Temple's inequality by Wick ordering in two dimensions

(a) A particle in two dimensions has H = −∇² + V with V = x⁴ + x³y/10 + x²y²/5 + 4y² (ħ²/2m = 1). E₀ is its lowest energy. Enclose E₀ from the mean and variance of H in a Gaussian.
(b) As in (a), with V = x⁴ + x³y/10 + x²y²/5 + x² + 4y².
(c) As in (a), with V = x⁴ + x³y/10 + x²y²/5 + 4x² + 4y².

Bounds are rounded outwards (lower ones down, upper ones up), and energy variances are rounded up. Gaps and percentages come from the rounded numbers as printed.

(a) The ground state is unchanged by every reversal of coordinates that keeps V; let E₁ be the next such level. With V₀ = 4x² + 4y²,
  V − V₀ = (x² + xy/20 − 2)² + (79/400)(xy + 40/79)² − 320/79
V₀'s first such excited state is the one that grows as x² times its Gaussian, at 2 + 2 + 4 + 4 = 12, so E₁ ≥ 12 − 320/79 > 79/10 = ρ. If E₁ ≥ ρ, then (H − E₀)(H − ρ) ≥ 0, so a state of mean energy η < ρ and variance σ² gives Temple's bounds η − σ²/(ρ − η) ≤ E₀ ≤ η.

If a Gaussian φ² gives x the variance α, the Wick powers :x²: = x² − α, :x³: = x³ − 3αx and :x⁴: = x⁴ − 6αx² + 3α² are orthogonal, with ⟨(:xⁿ:)²⟩ = n!αⁿ. Mixed powers are their products. In them, the constant term of Hφ/φ is η and the rest gives σ².

Take φ = e^(−x² − y²), with variances (1/4, 1/4). Then
  Hφ/φ = x⁴ + x³y/10 + x²y²/5 − 4x² + 4
    = :x⁴: + (1/10):x³y: + (1/5):x²y²: − (49/20):x²: + (3/40):xy: + (1/20):y²: + 16/5
  σ² = (3/32) + (1/10)²(3/128) + (1/5)²(1/64) + (49/20)²(1/8) + (3/40)²(1/16) + (1/20)²(1/8) ≤ 0.846
with 89% of that from :x²:. So η = 16/5 and E₀ ≥ 16/5 − 0.846/(79/10 − 16/5) = 151/50 = 3.02.

Take φ = e^(−3x²/4 − y²), with variances (1/3, 1/4). Then
  Hφ/φ = x⁴ + x³y/10 + x²y²/5 − 9x²/4 + 7/2
    = :x⁴: + (1/10):x³y: + (1/5):x²y²: − (1/5):x²: + (1/10):xy: + (1/15):y²: + 31/10
  σ² = (8/27) + (1/10)²(1/18) + (1/5)²(1/36) + (1/5)²(2/9) + (1/10)²(1/12) + (1/15)²(1/8) ≤ 0.309
with 96% of that from :x⁴:. So η = 31/10 and E₀ ≥ 31/10 − 0.309/(79/10 − 31/10) = 4857/1600 > 3.035.

So 3.035 ≤ E₀ ≤ 3.100, a gap of 2.1% of the zero-point energy. Numerically (uncertified) E₀ ≈ 3.0781. On the same scale the lower bounds 3.020 and 3.035 miss it by 1.9% and 1.4%, and the upper bounds 3.200 and 3.100 by 4.0% and 0.71%.

(b) With V₀ = 4x² + 4y²,
  V − V₀ = (x² + xy/20 − 3/2)² + (79/400)(xy + 30/79)² − 180/79
V₀'s first such excited state is the one that grows as x² times its Gaussian, at 2 + 2 + 4 + 4 = 12, so E₁ ≥ 12 − 180/79 > 97/10 = ρ.

Take φ = e^(−x² − y²), with variances (1/4, 1/4). Then
  Hφ/φ = x⁴ + x³y/10 + x²y²/5 − 3x² + 4
    = :x⁴: + (1/10):x³y: + (1/5):x²y²: − (29/20):x²: + (3/40):xy: + (1/20):y²: + 69/20
  σ² = (3/32) + (1/10)²(3/128) + (1/5)²(1/64) + (29/20)²(1/8) + (3/40)²(1/16) + (1/20)²(1/8) ≤ 0.359
with 73% of that from :x²:. So η = 69/20 and E₀ ≥ 69/20 − 0.359/(97/10 − 69/20) = 42407/12500 > 3.3925.

Take φ = e^(−5x²/6 − y²), with variances (3/10, 1/4). Then
  Hφ/φ = x⁴ + x³y/10 + x²y²/5 − 16x²/9 + 11/3
    = :x⁴: + (1/10):x³y: + (1/5):x²y²: + (13/180):x²: + (9/100):xy: + (3/50):y²: + 2051/600
  σ² = (243/1250) + (1/10)²(81/2000) + (1/5)²(9/400) + (13/180)²(9/50) + (9/100)²(3/40) + (3/50)²(1/8) ≤ 0.198
with 98% of that from :x⁴:. So η = 2051/600 and E₀ ≥ 2051/600 − 0.198/(97/10 − 2051/600) > 3.3868.

So 3.3925 ≤ E₀ ≤ 3.4184, a gap of 0.76% of the zero-point energy. Numerically (uncertified) E₀ ≈ 3.40739. On the same scale the lower bounds 3.3925 and 3.3868 miss it by 0.44% and 0.60%, and the upper bounds 3.4500 and 3.4184 by 1.3% and 0.32%.

(c) With V₀ = 4x² + 4y²,
  V − V₀ = (x² + xy/20)² + 79x²y²/400
V₀'s first such excited state is the one that grows as x² times its Gaussian, at 2 + 2 + 4 + 4 = 12, so E₁ ≥ 12 = ρ.

Take φ = e^(−5x²/4 − y²), with variances (1/5, 1/4). Then
  Hφ/φ = x⁴ + x³y/10 + x²y²/5 − 9x²/4 + 9/2
    = :x⁴: + (1/10):x³y: + (1/5):x²y²: − :x²: + (3/50):xy: + (1/25):y²: + 209/50
  σ² = (24/625) + (1/10)²(3/250) + (1/5)²(1/100) + (2/25) + (3/50)²(1/20) + (1/25)²(1/8) ≤ 0.12
with 67% of that from :x²:. So η = 209/50 and E₀ ≥ 209/50 − 0.12/(12 − 209/50) = 81419/19550 > 4.1646.

Take φ = e^(−7x²/6 − y²), with variances (3/14, 1/4). Then
  Hφ/φ = x⁴ + x³y/10 + x²y²/5 − 13x²/9 + 13/3
    = :x⁴: + (1/10):x³y: + (1/5):x²y²: − (137/1260):x²: + (9/140):xy: + (3/70):y²: + 24533/5880
  σ² = (243/4802) + (1/10)²(81/5488) + (1/5)²(9/784) + (137/1260)²(9/98) + (9/140)²(3/56) + (3/70)²(1/8) ≤ 0.0528
with 96% of that from :x⁴:. So η = 24533/5880 and E₀ ≥ 24533/5880 − 0.0528/(12 − 24533/5880) > 4.1655.

So 4.1655 ≤ E₀ ≤ 4.1723, a gap of 0.16% of the zero-point energy. Numerically (uncertified) E₀ ≈ 4.16962. On the same scale the lower bounds 4.1646 and 4.1655 miss it by 0.12% and 0.099%, and the upper bounds 4.1800 and 4.1723 by 0.25% and 0.064%.